Raising a lower bound with T1 and T2 operators, a few at a time: 6 electrons in 5 orbitals of [O=CH···H···SH]⁻ with H1 1.80 Å from C and 1.37 Å from S

The reacting complex [O=CH···H···SH]⁻, with H1 1.80 Å from C and 1.37 Å from S, in a straight line. It lies in the xy plane. Bond lengths in Å: C–O 1.19. We keep 6 electrons in 5 localized RHF/6-31G orbitals, and freeze the other 28. Filled in the mean field: 1 = sp(C), 2 = πz(C–O), 3 = p(O). Empty: 4 = πz*(C–O), 5 = σ*(C–H1–S).

Let a_p and b_p remove an up and a down electron from orbital p, and E_pq = a_p†a_q + b_p†b_q. Then H = Σ h_pq E_pq + ½ Σ (pq|rs) (E_pq E_rs − δ_qr E_ps) is defined by these rounded integrals, with h_pq = h_qp and (pq|rs) = (qp|rs) = (rs|pq). Any others are set to zero. That can drop small repulsion integrals, apart from their mean field, which we add to h. With that and the rounding, this H is only a model of the active space. Energies are in millihartree.
h11 = −2165, h22 = −2719, h33 = −2772, h44 = −2239, h55 = −944, h13 = −142, h15 = −319, h24 = 247, h35 = 108
(11|11) = 615, (11|22) = 355, (11|33) = 306, (11|44) = 468, (11|55) = 396, (22|22) = 586, (22|33) = 587, (22|44) = 513, (22|55) = 233, (33|33) = 749, (33|44) = 476, (33|55) = 217, (44|44) = 561, (44|55) = 280, (55|55) = 542
(12|12) = 17, (13|13) = 3, (14|14) = 52, (15|15) = 74, (23|23) = 28, (24|24) = 151, (25|25) = 3, (34|34) = 13, (35|35) = 9, (45|45) = 8
(11|13) = 3, (11|15) = 98, (11|24) = 97, (11|35) = 9, (22|13) = 14, (22|15) = 64, (22|24) = −108, (22|35) = −34, (33|13) = 15, (33|15) = 49, (33|24) = −161, (33|35) = −54, (44|13) = 10, (44|15) = 97, (44|24) = 12, (44|35) = −18, (55|13) = −7, (55|15) = −50, (55|24) = 41, (55|35) = 27
(12|14) = 29, (12|25) = 6, (12|45) = 11, (13|15) = 6, (14|25) = 10, (14|34) = −2, (14|45) = 19, (15|24) = 27, (15|35) = −8, (23|25) = −2, (23|34) = −17, (23|45) = 3, (24|35) = 23, (25|34) = 2, (25|45) = 4, (34|45) = −2

E₀ is the lowest energy of this finite-basis H for 6 electrons with total spin 0. ⟨H⟩ is linear in the moments γ_pq = ⟨E_pq⟩ and Γ(pq|rs) = ⟨E_pq E_rs⟩ − δ_qr γ_ps, the spin-free one- and two-electron reduced density matrices (RDMs). As H is real, we can take the state to be real, with γ_pq = γ_qp and Γ(pq|rs) = Γ(rs|pq) = Γ(qp|sr). Minimizing ⟨H⟩ over all values of the moments that meet a chosen set of necessary conditions is a semidefinite program, and gives a lower bound (the variational 2-RDM method, or bootstrap).

Our operators are the excitations E_pq, the triplet excitations M_pq = √6 b_p†a_q, the singlet pairs S_pq = b_q a_p + b_p a_q, the triplet pairs T_pq = √6 a_q a_p, the hole pairs S† and T†, and c_p = √2 a_p and c†. The square roots only clear fractions. Averaging a state over all directions of its spin leaves γ and Γ unchanged, so we always do so, for trial states too. Then γ and Γ determine the averages of our operators' products, through ⟨a_p†a_q⟩ = γ_pq/2, ⟨a_p†b_r†b_s a_q⟩ = [2Γ(pq|rs) + Γ(ps|rq)]/6 and ⟨a_p†a_r†a_s a_q⟩ = [Γ(pq|rs) − Γ(ps|rq)]/6, and the same with a and b exchanged.

The N-representability conditions that we impose are:
- Sum rules, two for the number of electrons and one for the total spin: Σ γ_pp = 6, Σ_r Γ(pq|rr) = 5γ_pq and Σ_r Γ(pr|rq) = −γ_pq.
- The square O†O has ⟨O†O⟩ ≥ 0 for every real combination O of the operators in a chosen basis, so that their moment matrix ⟨A†B⟩ is positive semidefinite. It has a block for each type of operator, and the constant 1 counts as type E. Complete blocks give the P (S, T), Q (S†, T†) and G (E, M) conditions.

For a cubic operator O, the three-body terms cancel in the anticommutator {O†, O} = O†O + OO†, which we take as its square. So ⟨{O†, O}⟩ ≥ 0 is one more condition on the same moments (Erdahl). Cubic operators in the basis get blocks of their own, with entries ⟨{A†, B}⟩. The blocks Ec and Ma hold the products E_pq c_r (spin 1/2) and M_pq a_r (spin 3/2), and if complete they give the T2 condition. Sc and Ta hold S_pq c_r (spin 1/2) and T_pq a_r (spin 3/2), and give T1. Not all are independent, as S_pq c_r + S_qr c_p + S_rp c_q = 0. As in the T2′ condition, block Ec can also take linear operators L′ and L″, through ⟨(O + L′)†(O + L′) + (O + L″)(O + L″)†⟩ ≥ 0.

This H is small enough to diagonalize, so we do that first. To make a trial state, we take the main kets of the exact lowest state, and optimize and round their amplitudes. This trial state, which we don't normalize, gives an upper bound. In its kets, pq creates the singlet pair a_p†b_q† + a_q†b_p†, and pp creates a_p†b_p†.
ψ = 1000|11 22 33⟩ − 169|11 33 44⟩ − 57|22 33 44⟩ − 52|22 33 55⟩ + 37|11 24 33⟩ + 17|12 33 45⟩ − 16|15 22 33⟩ − 14|11 24 35⟩ − 13|11 22 44⟩ − 13|13 22 44⟩ + 11|33 44 55⟩ − 10|13 22 55⟩ − 9|15 24 33⟩ + 9|15 33 44⟩ + 7|11 22 35⟩ − 6|24 33 55⟩ − 5|11 22 55⟩ + 5|11 35 44⟩ − 3|22 35 44⟩
Its energy is U ≈ −8502.073, and its correlation energy, counted from its first ket, is 36. The orbitals hold 1.98, 1.94, 2.00, 0.07 and 0.01 electrons. By the gap we mean U minus the lower bound, and by a gain or loss a rise or fall of the lower bound. We also use E₀ to judge our progress and decide when to stop.

We start with every linear and quadratic operator in the basis. The bound is then −8503.477.

At each step we look for single operators or small groups that would rule out the current minimizer, and shortlist them, mainly by cheap estimates that use ψ. We try each candidate by solving again, and keep the one that raises the bound most per operator. Those that we show or work through are picked afterwards: the winner, and a sample that favours large gains and violations. Choices are made before rounding, and ties or very near ties are broken arbitrarily. Gains, losses and computed bounds follow from the rounded gaps, so a very small gain or loss shows as zero. Moments, matrix entries, weights and other diagnostics are each rounded from unrounded values, so they can disagree in the last digits, or show as zero when small. Numbers are computed in floating point unless they are called proved. Proved bounds are rounded outwards, and the windows between them come from the printed numbers, as do percentages. By the minimizer we mean the optimal moments, taken near their analytic centre if they aren't unique.

The dual solution is a certificate: it writes ⟨H⟩ as the bound plus nonnegative terms, such as weighted squares. A term's slack is its value in ψ, so the slacks add up to the gap and show where the bound, or ψ, falls short. In a tight certificate, an operator's square can therefore have a large weight only if the operator nearly annihilates ψ. A certificate's split into squares isn't unique, so squares that we quote in different places can come from different splits. If a square averages to −v at the minimizer, forcing it up to zero should raise the bound by about kv²/2, where k is its stiffness. A new operator often gains more than that, since it allows other squares too. One extra solve gives the stiffness of every square: 1/k = gᵀ(∇²Φ)⁻¹g, where g is the gradient of that average with respect to the independent moments, and Φ = −μ Σ log det is the interior-point solver's barrier, summed over the blocks and scalar inequalities, at the central path's point with μ = gap/200.

Step 1. The gap is 1.404. We try 22 candidates, and show 8.
Slack in each block or other part of the certificate, leaving out any that rounds to zero: E 0.55, M 0.24, S 0.14, S† 0.35, T† 0.12.
Terms with most slack, taking at most one from each block: the square of E24 + 0.59 E11 + 0.57 E55 − 1.69 + … with weight 130 has 0.24; the square of S24† + 0.74 S15† + 0.39 S13† − 0.18 S11† + … with weight 36 has 0.17.
(a) The minimizer has Γ(44|55) = 0.016 (0.004 in ψ) and Γ(25|25) = 0.017 (−0.001 in ψ; coefficient 3 in ⟨H⟩, counting every term with this moment). For A = M42a5, B = M52a4 and C = M24a5,
⟨{A†, A}⟩ = 3γ44 − 2Γ(22|44) + Γ(22|55) − Γ(24|42) − Γ(25|52) − 2Γ(44|55) − Γ(45|54) = 0.167
⟨{A†, B}⟩ = −3Γ(45|45) = −0.013, ⟨{B†, B}⟩ = 3γ55 + Γ(22|44) − 2Γ(22|55) − Γ(24|42) − Γ(25|52) − 2Γ(44|55) − Γ(45|54) = 0.014
⟨{A†, C}⟩ = −3Γ(24|24) = 0.982, ⟨{B†, C}⟩ = 3Γ(25|25) = 0.052, ⟨{C†, C}⟩ = 3γ22 − 2Γ(22|44) − 2Γ(22|55) − Γ(24|42) − Γ(25|52) + Γ(44|55) − Γ(45|54) = 5.77
So O = A + 0.7B − 0.2C has ⟨{O†, O}⟩ = −0.021, against 0.0082 in ψ.
Adding M24a5, M42a5 and M52a4 would give the enlarged matrix the lowest eigenvalue −0.016, whose eigenvector's square has stiffness 3000, which suggests a gain of 0.38. They gain 0.271, though none of them helps alone.
(b) The minimizer has Γ(25|25) = 0.017 (−0.001 in ψ; coefficient 3 in ⟨H⟩) and γ44 = 0.0706 (0.0682 in ψ). For A = S44c1, B = S55c1 and C = S22c1,
⟨{A†, A}⟩ = 8 − 4γ11 − 8γ44 + 4Γ(11|44) + 4Γ(44|44) = 0.224
⟨{A†, B}⟩ = 4Γ(45|45) = 0.018, ⟨{B†, B}⟩ = 8 − 4γ11 − 8γ55 + 4Γ(11|55) + 4Γ(55|55) = 0.016
⟨{A†, C}⟩ = 4Γ(24|24) = −1.31, ⟨{B†, C}⟩ = 4Γ(25|25) = 0.07, ⟨{C†, C}⟩ = 8 − 4γ11 − 8γ22 + 4Γ(11|22) + 4Γ(22|22) = 7.70
So O = A − 0.8B + 0.2C has ⟨{O†, O}⟩ = −0.033, against 0.011 in ψ.
Adding S22c1, S44c1 and S55c1 would give eigenvalue −0.022 and stiffness 1800, so we expect 0.44. They gain 0.290, though none of them helps alone.
Gains from other candidates: M11a2 and M22a4 → 0.077; M14a5, M21a3 and M41a5 → 0.190; M14a5 and M41a5 → 0.112; S11c2 and S44c2 → 0.047; S11c5, S12c4 and S44c5 → 0.074; S11c5, S14c2 and S44c5 → 0.154.
We keep S22c1, S44c1 and S55c1. To see why S44c1 and S22c1 go together, note that S44c1|11 33 44⟩ = S22c1|11 22 33⟩. These kets have amplitudes −169 and 1000 in ψ, so they cancel in S44c1 + 0.17 S22c1. Its square averages to 0.025 in ψ, against 0.25 for S44c1 alone. The new certificate has S22c1 in the square of S55c1 − 0.99 S44c1 − 0.18 S22c1, with weight 12.

Step 2. The gap is 1.114. We try 28 candidates, and show 8.
(a) The minimizer has γ55 = 0.0123 (0.0096 in ψ). For A = S11c5 and B = S44c5,
⟨{A†, A}⟩ = 8 − 8γ11 − 4γ55 + 4Γ(11|11) + 4Γ(11|55) = 0.0216
⟨{A†, B}⟩ = 4Γ(14|14) = −0.446, ⟨{B†, B}⟩ = 8 − 8γ44 − 4γ55 + 4Γ(44|44) + 4Γ(44|55) = 7.69
So O = A + 0.06B has ⟨{O†, O}⟩ = −0.0042, against 0.0039 in ψ.
Adding S11c5 and S44c5 would give eigenvalue −0.0072 and stiffness 5700, so we expect 0.15. They gain 0.129, and separately they gain 0.000 and 0.021.
(b) The minimizer has γ55 = 0.0123 (0.0096 in ψ) and γ15 = −0.040 (−0.034 in ψ; coefficient −638 in ⟨H⟩). For A = S11c5, B = S15c3, C = S55c3 and D = S44c5,
⟨{A†, A}⟩ = 8 − 8γ11 − 4γ55 + 4Γ(11|11) + 4Γ(11|55) = 0.0216
⟨{A†, B}⟩ = 2γ13 − 2Γ(11|13) + 2Γ(15|53) = 0.0063, ⟨{B†, B}⟩ = 4 − 2γ11 − 2γ33 − 2γ55 + Γ(11|33) + 2Γ(11|55) + 2Γ(15|51) + Γ(33|55) = 0.008
⟨{A†, C}⟩ = −4Γ(13|15) = −0.002, ⟨{B†, C}⟩ = −4γ15 + 2Γ(15|33) + 4Γ(15|55) = 0.013, ⟨{C†, C}⟩ = 8 − 4γ33 − 8γ55 + 4Γ(33|55) + 4Γ(55|55) = 0.03
⟨{A†, D}⟩ = 4Γ(14|14) = −0.446, ⟨{B†, D}⟩ = −2Γ(14|34) = −0.06, ⟨{C†, D}⟩ = −4Γ(34|54) = 0.00, ⟨{D†, D}⟩ = 8 − 8γ44 − 4γ55 + 4Γ(44|44) + 4Γ(44|55) = 7.69
So O = A − 0.4B + 0.2C + 0.05D has ⟨{O†, O}⟩ = −0.0068, against 0.0020 in ψ.
Adding S11c5, S15c3, S44c5 and S55c3 would give eigenvalue −0.010 and stiffness 6300, so we expect 0.32. They gain 0.300.
(c) The minimizer has Γ(12|41) = −0.0631 (−0.0598 in ψ; coefficient 58 in ⟨H⟩). For A = M11a2 and B = M22a4,
⟨{A†, A}⟩ = 3γ11 − 3Γ(11|11) − Γ(11|22) − 2Γ(12|21) = 0.0035
⟨{A†, B}⟩ = Γ(11|24) + 2Γ(12|41) = −0.0071, ⟨{B†, B}⟩ = 3γ22 − 3Γ(22|22) − Γ(22|44) − 2Γ(24|42) = 0.0073
So O = A + 0.8B has ⟨{O†, O}⟩ = −0.0032, against 0.0026 in ψ.
Adding M11a2 and M22a4 would give eigenvalue −0.0020 and stiffness 20000, so we expect 0.040. They gain 0.036, though neither helps alone.
Gains from other candidates: S11c4, S12c5 and S14c5 → 0.179; S12c5 and S14c5 → 0.147; S14c2 → 0.055; S33c1 → 0.012; S55c3 → 0.023.
We keep S11c5, S15c3, S44c5 and S55c3. Note that (S11c5)†|22 33 44⟩ = (S44c5)†|11 22 33⟩. These kets have amplitudes −57 and 1000 in ψ, so they cancel in the adjoint of S11c5 + 0.057 S44c5. Its square averages to 0.0038 in ψ, against 0.029 for S11c5 alone. The new certificate has S44c5 in the square of S11c5 − 0.85 S15c3 + 0.43 S55c1 + 0.05 S44c5 + …, with weight 27, and its cross terms with S44c5 supply 12 of the coefficient 52 of Γ(14|14) in ⟨H⟩.

Step 3. The gap is 0.814. We try 24 candidates, and show 9.
Terms with most slack: the square of E24 + 0.43 E11 + 0.37 E55 − 1.38 + … with weight 209 has 0.16; the square of S12† + 0.96 S34† + 0.92 S14† + 0.8 S23† + … with weight 31 has 0.08; the square of M31 − 0.84 M15 + 0.76 M44 − 0.75 M11 + … with weight 11 has 0.07.
The minimizer has γ55 = 0.0115 (0.0096 in ψ) and Γ(12|41) = −0.0620 (−0.0598 in ψ; coefficient 58 in ⟨H⟩). For A = S14c5 and B = S12c5,
⟨{A†, A}⟩ = 4 − 2γ11 − 2γ44 − 2γ55 + 2Γ(11|44) + Γ(11|55) + 2Γ(14|41) + Γ(44|55) = −0.0010
⟨{A†, B}⟩ = −2γ24 + 2Γ(11|24) + 2Γ(12|41) + Γ(24|55) = −0.0072, ⟨{B†, B}⟩ = 4 − 2γ11 − 2γ22 − 2γ55 + 2Γ(11|22) + Γ(11|55) + 2Γ(12|21) + Γ(22|55) = 0.011
So O = A + 0.5B has ⟨{O†, O}⟩ = −0.0055, against 0.00094 in ψ.
Adding S12c5 and S14c5 would give eigenvalue −0.0044 and stiffness 26000, so we expect 0.25. They gain 0.130, and separately they gain 0.000 and 0.009.
Other candidates:
add | lowest eigenvector of the enlarged matrix | eigenvalue −v | eigenvector's square in ψ | k | kv²/2 | gain
M11a2, M11a4, M42a4 | 0.7 M42a4 + 0.6 M11a2 − 0.4 M11a4 | −0.0050 | 0.00093 | 15000 | 0.19 | 0.100
M11a2, M22a4, M42a4 | 0.6 M42a4 + 0.6 M11a2 + 0.5 M22a4 | −0.0053 | 0.00092 | 12000 | 0.17 | 0.108
S14c2 | 0.7 S14c2 + 0.4 S11c5 + 0.4 S44c1 − 0.3 S55c1 + … | −0.0021 | 0.0021 | 11000 | 0.024 | 0.030
S14c5 | S14c5 | −0.0010 | 0.0017 | 21000 | 0.011 | 0.009
S22c5 | 0.6 S44c1 − 0.5 S55c1 + 0.4 S11c5 + 0.3 S22c5 + … | −0.0011 | 0.0017 | 28000 | 0.017 | 0.019
S24c5 | 0.6 S55c1 − 0.5 S44c1 − 0.4 S24c5 − 0.3 S15c3 + … | −0.00039 | 0.0013 | 11000 | 0.001 | 0.002
S25c4 | 0.8 S25c4 − 0.5 S44c1 + 0.4 S55c1 − 0.1 S11c5 + … | −0.0015 | 0.00071 | 11000 | 0.012 | 0.017
S35c1 | 0.7 S44c1 − 0.6 S55c1 − 0.3 S35c1 + 0.1 S22c1 + … | −0.00034 | 0.0013 | 31000 | 0.002 | 0.004
We keep S12c5 and S14c5. Since S12c5 takes an electron from the nearly empty σ*(C–H1–S), and its adjoint puts an electron into the nearly full sp(C), both nearly annihilate ψ, and its square averages to only 0.0092 there. The new certificate has S12c5 in the square of S14c5 + 0.47 S12c5, with weight 37, and its cross terms with S12c5 supply 69 of the coefficient 194 of Γ(11|24) in ⟨H⟩.

Step 4. The gap is 0.684. We try 44 candidates, and show 9.
Slack by part: E 0.29, M 0.07, S 0.05, S† 0.10, T† 0.07, Sc 0.10.
The minimizer has γ55 = 0.0110 (0.0096 in ψ) and Γ(25|25) = 0.008 (−0.001 in ψ; coefficient 3 in ⟨H⟩). For A = S55c1, B = S44c1, C = S24c5 and D = S22c1,
⟨{A†, A}⟩ = 8 − 4γ11 − 8γ55 + 4Γ(11|55) + 4Γ(55|55) = 0.0268
⟨{A†, B}⟩ = 4Γ(45|45) = 0.01875, ⟨{B†, B}⟩ = 8 − 4γ11 − 8γ44 + 4Γ(11|44) + 4Γ(44|44) = 0.2473
⟨{A†, C}⟩ = −2Γ(12|54) − 2Γ(14|52) = 0.0097, ⟨{B†, C}⟩ = 2Γ(15|42) = 0.0251, ⟨{C†, C}⟩ = 4 − 2γ22 − 2γ44 − 2γ55 + 2Γ(22|44) + Γ(22|55) + 2Γ(24|42) + Γ(44|55) = 0.0177
⟨{A†, D}⟩ = 4Γ(25|25) = 0.0308, ⟨{B†, D}⟩ = 4Γ(24|24) = −1.3119, ⟨{C†, D}⟩ = 2Γ(15|24) = −0.137, ⟨{D†, D}⟩ = 8 − 4γ11 − 8γ22 + 4Γ(11|22) + 4Γ(22|22) = 7.690
So O = A − 0.9B − 0.5C − 0.17D has ⟨{O†, O}⟩ = −0.0023, against 0.0033 in ψ.
Adding S24c5 would give eigenvalue −0.0022 and stiffness 7300, so we expect 0.018. It gains 0.028.
Other candidates:
add | eigenvector | −v | in ψ | k | kv²/2 | gain
M42a4, M51a4 | M42a4 − 0.1 M51a4 | −0.0011 | 0.0010 | 11000 | 0.007 | 0.007
S11c3, S24c5, S44c3 | 0.7 S24c5 − 0.5 S55c1 − 0.3 S55c3 + 0.2 S44c1 + … | −0.0037 | 0.0014 | 6500 | 0.044 | 0.045
S11c4 | 0.8 S14c5 + 0.6 S12c5 + 0.07 S11c4 | −0.00070 | 0.00078 | 73000 | 0.018 | 0.022
S12c3 | 0.9 S14c5 + 0.4 S12c5 + 0.012 S12c3 | −0.00052 | 0.00024 | 310000 | 0.042 | 0.022
S14c2 | 0.7 S11c5 + 0.5 S14c2 − 0.5 S15c3 + 0.2 S55c1 + … | −0.0010 | 0.0013 | 34000 | 0.017 | 0.036
S22c5 | 0.7 S44c1 − 0.6 S55c1 + 0.2 S22c5 + 0.2 S11c5 + … | −0.0010 | 0.0014 | 35000 | 0.018 | 0.020
S25c4 | 0.6 S25c4 − 0.6 S44c1 + 0.5 S55c1 − 0.1 S15c3 + … | −0.0018 | 0.00072 | 18000 | 0.029 | 0.040
S33c5 | 0.7 S11c5 − 0.6 S15c3 + 0.2 S55c3 − 0.1 S33c5 + … | −0.00071 | 0.00023 | 130000 | 0.033 | 0.035
We keep S25c4, which takes three electrons from πz(C–O), πz*(C–O) and σ*(C–H1–S). Since S25c4 takes an electron from the nearly empty σ*(C–H1–S), and its adjoint puts an electron into the nearly full πz(C–O), both nearly annihilate ψ, and its square averages to only 0.0037 there. The new certificate has S25c4 in the square of S44c1 − 0.97 S55c1 − 0.78 S25c4 + 0.53 S15c3 + …, with weight 13, and its cross terms with S25c4 supply 41 of the coefficient 54 of Γ(15|42) in ⟨H⟩.

Step 5. The gap is 0.644. We try 44 candidates, and show 10.
add | eigenvector | −v | in ψ | k | kv²/2 | gain
M42a4, M51a4 | M42a4 − 0.1 M51a4 | −0.00083 | 0.0010 | 13000 | 0.004 | 0.004
S11c4 | 0.8 S14c5 + 0.6 S12c5 + 0.07 S11c4 | −0.00071 | 0.00074 | 84000 | 0.021 | 0.026
S11c4, S22c4, S45c1 | 0.7 S14c5 + 0.6 S12c5 − 0.3 S22c4 − 0.2 S45c1 + … | −0.0017 | 0.0011 | 33000 | 0.048 | 0.057
S12c3 | 0.9 S14c5 + 0.4 S12c5 + 0.012 S12c3 | −0.00056 | 0.00021 | 350000 | 0.055 | 0.029
S12c4 | 0.5 S11c5 + 0.5 S44c1 − 0.4 S55c1 − 0.4 S12c4 + … | −0.00059 | 0.00071 | 26000 | 0.005 | 0.010
S23c1 | 0.9 S14c5 + 0.4 S12c5 − 0.007 S23c1 | −0.00016 | 0.00056 | 610000 | 0.008 | 0.008
S24c5 | 0.6 S24c5 − 0.5 S55c1 + 0.4 S25c4 − 0.3 S11c5 + … | −0.00089 | 0.0012 | 12000 | 0.005 | 0.011
S33c5 | 0.7 S11c5 − 0.6 S15c3 + 0.2 S55c3 − 0.1 S33c5 + … | −0.00071 | 0.00021 | 120000 | 0.030 | 0.034
S44c3 | 0.6 S25c4 − 0.5 S44c1 + 0.5 S55c1 + 0.04 S44c3 + … | −0.00027 | 0.00064 | 220000 | 0.008 | 0.012
S45c2 | 0.9 S45c2 + 0.4 S55c1 + 0.2 S11c5 − 0.2 S15c3 + … | −0.0014 | 0.0013 | 6200 | 0.006 | 0.011
We keep S33c5, which takes three electrons from p(O) and σ*(C–H1–S). The new certificate has S33c5 in the square of S11c5 − 0.89 S15c3 + 0.36 S55c3 − 0.15 S33c5 + …, with weight 35, and its cross terms with S33c5 supply 15 of the coefficient 54 of Γ(35|55) in ⟨H⟩.

Step 6. The gap is 0.610. We try 43 candidates, and show 12.
(a) The minimizer has γ55 = 0.0108 (0.0096 in ψ) and Γ(45|54) = −0.0012 (0.0006 in ψ; coefficient 8 in ⟨H⟩). For A = S45c2, B = S55c1, C = S22c1 and D = S44c5,
⟨{A†, A}⟩ = 4 − 2γ22 − 2γ44 − 2γ55 + Γ(22|44) + Γ(22|55) + 2Γ(44|55) + 2Γ(45|54) = 0.01047
⟨{A†, B}⟩ = 2Γ(12|54) = −0.00929, ⟨{B†, B}⟩ = 8 − 4γ11 − 8γ55 + 4Γ(11|55) + 4Γ(55|55) = 0.0259
⟨{A†, C}⟩ = −2Γ(14|25) − 2Γ(15|24) = 0.192, ⟨{B†, C}⟩ = 4Γ(25|25) = 0.030, ⟨{C†, C}⟩ = 8 − 4γ11 − 8γ22 + 4Γ(11|22) + 4Γ(22|22) = 7.69
⟨{A†, D}⟩ = 2γ24 − 2Γ(24|44) + 2Γ(25|54) = 0.148, ⟨{B†, D}⟩ = −4Γ(14|54) = −0.009, ⟨{C†, D}⟩ = 0, ⟨{D†, D}⟩ = 8 − 8γ44 − 4γ55 + 4Γ(44|44) + 4Γ(44|55) = 7.69
So O = A + 0.4B − 0.03C − 0.02D has ⟨{O†, O}⟩ = −0.00084, against 0.0024 in ψ.
Adding S45c2 would give eigenvalue −0.0011 and stiffness 6100, so we expect 0.004. It gains 0.008.
(b) The minimizer has γ55 = 0.0108 (0.0096 in ψ) and γ44 = 0.0696 (0.0682 in ψ). For A = S14c5, B = S12c5 and C = S12c3,
⟨{A†, A}⟩ = 4 − 2γ11 − 2γ44 − 2γ55 + 2Γ(11|44) + Γ(11|55) + 2Γ(14|41) + Γ(44|55) = 0.00199
⟨{A†, B}⟩ = −2γ24 + 2Γ(11|24) + 2Γ(12|41) + Γ(24|55) = −0.00440, ⟨{B†, B}⟩ = 4 − 2γ11 − 2γ22 − 2γ55 + 2Γ(11|22) + Γ(11|55) + 2Γ(12|21) + Γ(22|55) = 0.0098
⟨{A†, C}⟩ = Γ(24|35) = −0.062, ⟨{B†, C}⟩ = −2γ35 + Γ(11|35) + Γ(22|35) = 0.025, ⟨{C†, C}⟩ = 4 − 2γ11 − 2γ22 − 2γ33 + 2Γ(11|22) + Γ(11|33) + 2Γ(12|21) + Γ(22|33) = 3.85
So O = A + 0.4B + 0.01C has ⟨{O†, O}⟩ = −0.00062, against 0.00025 in ψ.
Adding S12c3 would give eigenvalue −0.00058 and stiffness 370000, so we expect 0.062. It gains 0.031.
Gains from other candidates: M42a4 and M51a4 → 0.004; S11c2 → 0.003; S11c3 → 0.007; S11c4 → 0.030; S11c4, S13c4 and S22c4 → 0.054; S11c4 and S22c4 → 0.050; S12c4 → 0.006; S24c1 → 0.005; S24c5 → 0.008; S55c2 → 0.005.
We keep S12c3, which takes three electrons from sp(C), πz(C–O) and p(O). The new certificate has S12c3 in the square of S14c5 + 0.42 S12c5 + 0.013 S12c3, with weight 52.

Step 7. The gap is 0.579. We try 39 candidates, and show 6.
add | eigenvector | −v | in ψ | k | kv²/2 | gain
M42a4, M51a4 | M42a4 − 0.1 M51a4 | −0.00035 | 0.0010 | 13000 | 0.001 | 0.001
S11c4 | 0.8 S14c5 + 0.6 S12c5 + 0.07 S11c4 + … | −0.00061 | 0.00048 | 93000 | 0.017 | 0.025
S11c4, S22c4 | 0.8 S14c5 + 0.6 S12c5 − 0.3 S22c4 + 0.1 S11c4 + … | −0.0013 | 0.00089 | 37000 | 0.031 | 0.044
S11c4, S44c2 | 0.7 S14c5 + 0.7 S12c5 + 0.1 S44c2 + 0.09 S11c4 + … | −0.0010 | 0.00075 | 53000 | 0.027 | 0.039
S33c1 | 0.7 S44c1 − 0.6 S55c1 − 0.4 S25c4 + 0.008 S33c1 + … | −0.00043 | 0.00068 | 94000 | 0.009 | 0.012
S45c2 | 0.8 S45c2 + 0.4 S55c1 + 0.3 S11c5 − 0.2 S15c3 + … | −0.0011 | 0.0012 | 6500 | 0.004 | 0.009
We keep S11c4, which takes three electrons from sp(C) and πz*(C–O).

Step 8. The gap is 0.554. We try 41 candidates, and show 6.
Terms with most slack: the square of E24 + 0.4 E11 + 0.4 E44 − 1.46 + … with weight 215 has 0.12; the square of S55 − 0.3 S15 + 0.28 S44 + 0.1 S35 + … with weight 111 has 0.040; the square of S22† + 0.8 S33† − 0.77 S24† − 0.18 S35† + … with weight 38 has 0.040.
add | eigenvector | −v | in ψ | k | kv²/2 | gain
M42a4, M51a4 | M42a4 − 0.1 M51a4 | −0.00074 | 0.00092 | 12000 | 0.003 | 0.003
S11c3, S24c5, S44c3 | 0.7 S24c5 − 0.5 S55c3 − 0.5 S55c1 + 0.2 S44c1 + … | −0.0028 | 0.0010 | 9300 | 0.036 | 0.044
S14c2 | 0.5 S11c5 + 0.5 S14c2 − 0.4 S15c3 − 0.3 S44c1 + … | −0.00085 | 0.0010 | 30000 | 0.011 | 0.025
S22c4 | 0.8 S14c5 + 0.5 S12c5 − 0.3 S22c4 + 0.1 S11c4 + … | −0.00059 | 0.00072 | 59000 | 0.010 | 0.019
S24c3 | 0.5 S25c4 − 0.5 S15c3 + 0.4 S55c1 − 0.2 S24c3 + … | −0.00022 | 0.00082 | 70000 | 0.002 | 0.005
S35c1 | 0.6 S44c1 − 0.5 S55c1 − 0.4 S15c3 − 0.3 S35c1 + … | −0.00046 | 0.0010 | 45000 | 0.005 | 0.009
We keep S14c2, which takes three electrons from sp(C), πz(C–O) and πz*(C–O).

Step 9. The gap is 0.529. We try 56 candidates, and show 7.
Gains from some candidates: M41a5, M42a4, M51a4 and M54a5 → 0.008; S11c3, S24c5, S33c1 and S44c3 → 0.060; S13c4, S15c4 and S55c4 → 0.020; S22c4 → 0.012; S22c5 → 0.009; S33c1 → 0.010; S44c3 → 0.005.
A larger group can help where its members can't. So when progress is slow, we may also add many of a block's operators at once, and repeatedly drop those that the certificate needs least. Of the groups along the way that are small enough for one step (never over 14) and keep over 15% of the gain that the pruning starts with, we take the one that gains most per operator. Blocks that are hardly violated or lack fewer than four operators are left out. A dash means that the operators added gain too little to be worth pruning, or that pruning left no such group. In block Ec the pruning starts from only 64 of the missing operators.
block | lowest eigenvalue if complete | missing operators | gain from all | group left by pruning | its gain | per operator
Ec | −0.0056 | 135 | 0.496 | E11c5, E12c4, E21c4, E22c5, E24c1, E24c5, E25c2, E25c4, E44c5, E45c2, E45c4, E52c2, E54c2 | 0.017 | 0.0013
Ma | −0.0060 | 50 | 0.339 | M12a5, M14a5, M21a5, M22a4, M32a5, M34a5, M41a5, M43a5, M51a2, M51a4, M52a5, M53a4 | 0.104 | 0.0087
Sc | −0.0069 | 36 | 0.300 | S11c3, S22c3, S22c5, S24c1, S33c1, S35c1, S44c3, S45c2 | 0.138 | 0.017
We keep S11c3, S22c3, S22c5, S24c1, S33c1, S35c1, S44c3 and S45c2.

Step 10. The gap is 0.391. We try 28 candidates, and show 6.
Slack by part: E 0.164, M 0.014, S 0.019, S† 0.047, T† 0.046, Sc 0.101.
Terms with most slack: the square of E24 + 0.38 E11 + 0.37 E44 − 1.37 + … with weight 203 has 0.10; the square of S45c2 + 0.95 S55c3 + 0.92 S14c2 + 0.81 S55c1 + … with weight 16 has 0.05; the square of T23† − 0.35 T34† − 0.31 T12† − 0.24 T14† + … with weight 72 has 0.024.
add | eigenvector | −v | in ψ | k | kv²/2 | gain
S11c2, S44c2 | 0.9 S14c5 + 0.4 S12c5 + 0.2 S44c2 + 0.04 S11c4 + … | −0.00012 | 0.00027 | 490000 | 0.004 | 0.005
S23c5 | 0.9 S14c5 + 0.5 S12c5 − 0.05 S23c5 + 0.04 S11c4 + … | −0.000025 | 0.00016 | 880000 | <0.001 | 0.001
S24c3 | 0.5 S11c5 + 0.4 S45c2 + 0.3 S15c3 + 0.3 S24c3 + … | −0.00082 | 0.00049 | 62000 | 0.021 | 0.028
S34c2 | 0.5 S14c2 + 0.5 S45c2 + 0.4 S24c1 − 0.2 S34c2 + … | −0.00074 | 0.00036 | 82000 | 0.022 | 0.034
S44c2 | 0.9 S14c5 + 0.5 S12c5 + 0.05 S11c4 + 0.04 S44c2 + … | −0.000036 | 0.00022 | 1200000 | 0.001 | 0.002
S45c3 | 0.9 S14c5 + 0.5 S12c5 + 0.09 S45c3 + 0.04 S11c4 + … | −0.000023 | 0.00017 | 1000000 | <0.001 | 0.001
We keep S34c2, which takes three electrons from πz(C–O), p(O) and πz*(C–O).

Step 11. The gap is 0.357. We try 37 candidates, and show 7.
Gains from some candidates: S11c2, S25c1 and S55c2 → 0.008; S14c3, S22c4 and S25c1 → 0.005; S14c3, S23c5 and S25c1 → 0.006; S23c4 → 0.008; S24c3 → 0.008; S25c1, S55c2 and S55c4 → 0.008; S25c1 and S55c4 → 0.005.
We again add many operators at once and prune them. In block Ec the pruning starts from only 64 of the missing operators.
block | lowest eigenvalue if complete | missing operators | gain from all | group left by pruning | its gain | per operator
Ec | −0.0031 | 135 | 0.324 | – | – | –
Ma | −0.0026 | 50 | 0.188 | M11a2, M12a3, M12a5, M14a5, M21a5, M22a4, M32a5, M34a5, M41a5, M43a5, M51a2, M51a4, M52a5, M53a4 | 0.070 | 0.0050
Sc | −0.0026 | 27 | 0.128 | S11c2, S15c4, S23c1, S25c1, S33c2, S44c2, S55c2, S55c4 | 0.083 | 0.010
We keep S11c2, S15c4, S23c1, S25c1, S33c2, S44c2, S55c2 and S55c4.

In tables, O combines the new operators, and perhaps some already in the basis, so that its square has a negative average at the minimizer.

Step 12, showing only what we keep:
step | gap | add | O | ⟨{O†, O}⟩ | in ψ | gain
12 | 0.274 | S23c4 | (no short one found with round coefficients and a sizeable violation) | – | – | 0.009

Step 13. The gap is 0.265. We try 12 candidates, and show 4.
Terms with most slack: the square of E24 + 0.42 E44 + 0.4 E11 − 1.51 + … with weight 208 has 0.10; the square of T34† − 0.73 T23† + 0.46 T12† + 0.39 T14† + … with weight 36 has 0.021.
Gains from some candidates: S14c3 and S23c5 → 0.009; S22c4 → 0.001; S35c4 → 0.004; S45c3 → 0.005.
We again add many operators at once and prune them. In block Ec the pruning starts from only 64 of the missing operators.
block | lowest eigenvalue if complete | missing operators | gain from all | group left by pruning | its gain | per operator
Ec | −0.0026 | 135 | 0.232 | – | – | –
Ma | −0.0013 | 50 | 0.109 | M12a5, M13a4, M14a5, M21a5, M22a4, M32a5, M34a5, M41a5, M51a2, M52a3, M52a5, M54a5 | 0.024 | 0.0020
Sc | −0.00090 | 18 | 0.036 | S14c3, S22c4, S25c3, S33c4, S34c1, S35c2, S35c4 | 0.034 | 0.0049
We keep S14c3, S22c4, S25c3, S33c4, S34c1, S35c2 and S35c4.

At step 12 we also tried adding many operators at once and pruning them, but got no better small group. With 39 operators added, the bound is −8502.304 and the gap is 0.231. We stop here, after trying one more step and undoing it, because its best candidate, M21a4, M23a4, M31a5, M32a4, M41a2, M42a5, M44a5 and M52a4, found by adding many operators at once and pruning them, would gain 0.023, which is only 0.0029 per operator.

To judge what completing one block would gain, we can add up kv²/2 over the negative eigenvectors that it would have at the last minimizer:
block | lowest eigenvalue | Σ kv²/2 | gain
Ec | −0.0026 | 0.64 | 0.198
Ma | −0.0012 | 0.078 | 0.079
Sc | −0.00011 | 0.002 | 0.002
Ta | 0 | 0 | 0.000
Completing every cubic block would leave a gap of 0.032.

To see which of the first 12 choices still matter, we take each out of the final basis in turn:
operators | gain when added | loss if removed now
S22c1, S44c1, S55c1 | 0.290 | 0.120
S11c5, S15c3, S44c5, S55c3 | 0.300 | 0.094
S12c5, S14c5 | 0.130 | 0.098
S25c4 | 0.040 | 0.032
S33c5 | 0.034 | 0.003
S12c3 | 0.031 | 0.011
S11c4 | 0.025 | 0.013
S14c2 | 0.025 | 0.004
S11c3, S22c3, S22c5, S24c1, S33c1, S35c1, S44c3, S45c2 | 0.138 | 0.100
S34c2 | 0.034 | 0.014
S11c2, S15c4, S23c1, S25c1, S33c2, S44c2, S55c2, S55c4 | 0.083 | 0.114
S23c4 | 0.009 | 0.008

Call an orbital full if it holds over 1.5 electrons in ψ, empty if under 0.5, and otherwise half-full. This is what the bound loses when a whole class of operators is taken out of the basis, leaving aside the constant and any linear operators:
block | takes electrons from | puts them into | operators | loss
Sc | full, full, full | – | 8 | 0.241
Sc | empty, full, full | – | 18 | 0.468
Sc | empty, empty, full | – | 11 | 0.541
Sc | empty, empty, empty | – | 2 | 0.021

The sum-of-squares certificate for the conditions that we chose, rounded to rational numbers and verified in exact arithmetic, proves E₀ ≥ −8502.305. These are some of its main squares:
weight | operator | slack
198 | E24 + 0.42 E44 + 0.41 E11 − 1.51 + … | 0.088
103 | S14c5 + 0.7 S12c5 + 0.59 S15c4 + 0.32 S25c1 + … | 0.007
66 | S25c1 + 0.64 S12c5 − 0.59 S15c4 − 0.41 S35c4 + … | 0.015
65 | S25c4 + 0.27 S55c3 + 0.18 S44c1 − 0.14 S55c1 + … | 0.013
18 | S55c3 + 0.78 S45c2 + 0.62 S55c1 + 0.44 S14c2 + … | 0.009
12 | S44c1 − 0.78 S55c1 + 0.61 S24c1 + 0.2 S45c2 + … | 0.008

With the trial state, we have proved −8502.305 ≤ E₀ ≤ −8502.073, a window of 0.232, or 0.64% of ψ's correlation energy. Our earlier diagonalization gave E₀ ≈ −8502.102, so the lower bound is off by 0.203 and the upper by 0.029.